Building a superpotential for a harmonic trap with a Gaussian plug, one function at a time

In the continuum in three dimensions, H = −½∇² + V(r) (ħ = 1, unit mass), with V(r) = r²/2 + 5e^(−2r²). Bound the lowest level E with ℓ = 0 and with ℓ = 1 by factorizing H. Errors are relative to the kinetic energy.

Bounds are rounded outwards (lower ones down, upper ones up). Errors come from the printed numbers, unless stated otherwise.

For ℓ = 0 and any φ(r), let A = d/dr − 1/r + φ. On reduced radial functions H = ½A†A + L, where L = V + ½(φ′ + 2φ/r − φ²), so E ≥ inf L (Barta), as A†A ≥ 0. If the solution of Au = 0 has a finite norm and energy, it gives the upper bound ⟨L⟩. Maximizing inf L is a convex problem. Of 33 candidate terms, each step adds the one that does best and can be rounded and proved in interval arithmetic, with near ties going to the shorter formula. A few of the others, picked by rank, are compared with it, using unrounded and uncertified optima. The tables give each step's bounds, L at a few radii, and the time to round and prove the lower bound. Errors are measured from the middle of the node count's interval.

1. Alone, r leaves an error of 84%. Using r/√(25 + r²) instead would make it about the same, and using r/(25 + r²) instead would make it 1.1 times as large. With φ = 0.8r, L = 1.2 + 0.18r² + 5e^(−2r²) ≥ 1.651, tightest at r ≈ 1.4. Here u = r exp(−0.4r²).
2. Adding r e^(−r²) removes 86% of the error. That gain would be 71% as large with r/(0.25 + r²), under 1% with e^(−r) and under 1% with a constant. With φ = 0.82r − 1.8r e^(−r²), L = 1.23 + 0.1638r² − 2.7e^(−r²) + 3.276r²e^(−r²) + 5e^(−2r²) − 1.62r²e^(−2r²) ≥ 2.062, tightest at r ≈ 0.98 and 1.9. Here u = r exp(−0.41r² − 0.9e^(−r²)).
3. Adding r/(0.25 + r²) removes 44% of the error. That gain would be 74% as large with r e^(−4r²), under 1% with e^(−r) and under 1% with a constant. With φ = 0.92r − 1.3r e^(−r²) − 0.385r/(0.25 + r²), L = 1.38 + 0.0768r² − 0.5775/(0.25 + r²) + 0.3542r²/(0.25 + r²) + 0.3108875r²/(0.25 + r²)² − 1.95e^(−r²) + 2.496r²e^(−r²) − 0.5005r²e^(−r²)/(0.25 + r²) + 5e^(−2r²) − 0.845r²e^(−2r²) ≥ 2.092, tightest at r ≈ 1.0 and 2.0.
4. Adding 1/(1 + r) removes 39% of the error. That gain would be 95% as large with e^(−0.5r). With φ = 0.95r − 0.8r e^(−r²) − 1.6r/(0.25 + r²) + 1.507/(1 + r), φ′ = 0.95 + 0.8(2r² − 1)e^(−r²) + 6.4(1 + 2r)(2r − 1)/(1 + 4r²)² − 1.507/(1 + r)² and L ≥ 2.107, tightest at r ≈ 1.1 and 2.0.

A validated node count gives 2.130227 < E < 2.130228, with a kinetic energy near 0.570.
step | lower | error | upper | error | L(0.3) | L(0.94) | L(1.4) | L(1.9) | L(3) | time
1 | 1.651 | 84% | 2.302 | 30% | 5.393 | 2.213 | 1.652 | 1.853 | 2.820 | 7 ms
2 | 2.062 | 12% | 2.1339 | 0.64% | 3.101 | 2.065 | 2.111 | 2.068 | 2.708 | 20 ms
3 | 2.092 | 6.7% | 2.13096 | 0.13% | 2.439 | 2.099 | 2.126 | 2.094 | 2.389 | 70 ms
4 | 2.107 | 4.1% | 2.1313 | 0.19% | 2.203 | 2.126 | 2.120 | 2.110 | 2.248 | 70 ms

Refitting without one term multiplies the final unrounded error by 14 (r), 3.3 (r e^(−r²)), 3.0 (r/(0.25 + r²)) and 1.7 (1/(1 + r)). At step 4 the dual optimum (uncertified), the lowest-energy distribution that these terms can't rule out, puts probabilities 0.033, 0.586 and 0.381 at r ≈ 0.365, 1.10 and 2.05. Its ⟨r⟩ ≈ 1.44 and ⟨V⟩ ≈ 1.54 compare with the true 1.45 and 1.56.

For ℓ = 1, L = V + ½(φ′ + 4φ/r − φ²).

1. Alone, r leaves an error of 22%. Using r/√(25 + r²) instead would make it 1.2 times as large, and using r/(25 + r²) instead would make it 1.4 times as large. With φ = 0.9r, L = 2.25 + 0.095r² + 5e^(−2r²) ≥ 2.51, tightest at r ≈ 1.5. Here u = r² exp(−0.45r²).
2. Adding r e^(−r²) removes 86% of the error. That gain would be 64% as large with r e^(−2r). With φ = 0.925r − 1.16r e^(−r²), L = 2.3125 + 0.0721875r² − 2.9e^(−r²) + 2.233r²e^(−r²) + 5e^(−2r²) − 0.6728r²e^(−2r²) ≥ 2.712, tightest at r ≈ 1.1 and 2.0. Here u = r² exp(−0.4625r² − 0.58e^(−r²)).
3. Adding r/(0.25 + r²) removes 27% of the error. That gain would be 76% as large with r e^(−2r). With φ = r − 0.7r e^(−r²) − 0.3r/(0.25 + r²), L = 2.5 − 0.75/(0.25 + r²) + 0.3r²/(0.25 + r²) + 0.255r²/(0.25 + r²)² − 1.75e^(−r²) + 1.4r²e^(−r²) − 0.21r²e^(−r²)/(0.25 + r²) + 5e^(−2r²) − 0.245r²e^(−2r²) ≥ 2.721, tightest at r ≈ 1.2 and 2.3.

A validated node count gives 2.745741 < E < 2.745742, with a kinetic energy near 1.09.
step | lower | error | upper | error | L(0.6) | L(1.1) | L(1.6) | L(2.1) | L(3) | time
1 | 2.51 | 22% | 2.783 | 3.4% | 4.72 | 2.81 | 2.52 | 2.67 | 3.11 | 5 ms
2 | 2.712 | 3.1% | 2.74671 | 0.089% | 3.192 | 2.713 | 2.735 | 2.716 | 2.964 | 20 ms
3 | 2.721 | 2.3% | 2.74629 | 0.050% | 3.129 | 2.729 | 2.742 | 2.727 | 2.739 | 40 ms

At step 3 the dual optimum (uncertified), the lowest-energy distribution that these terms can't rule out, puts probabilities 0.5812 and 0.4188 at r ≈ 1.194 and 2.236. Its ⟨r⟩ ≈ 1.63 and ⟨V⟩ ≈ 1.63 compare with the true 1.64 and 1.66.

These factorizations alone put the excitation energy between 0.590 and 0.640.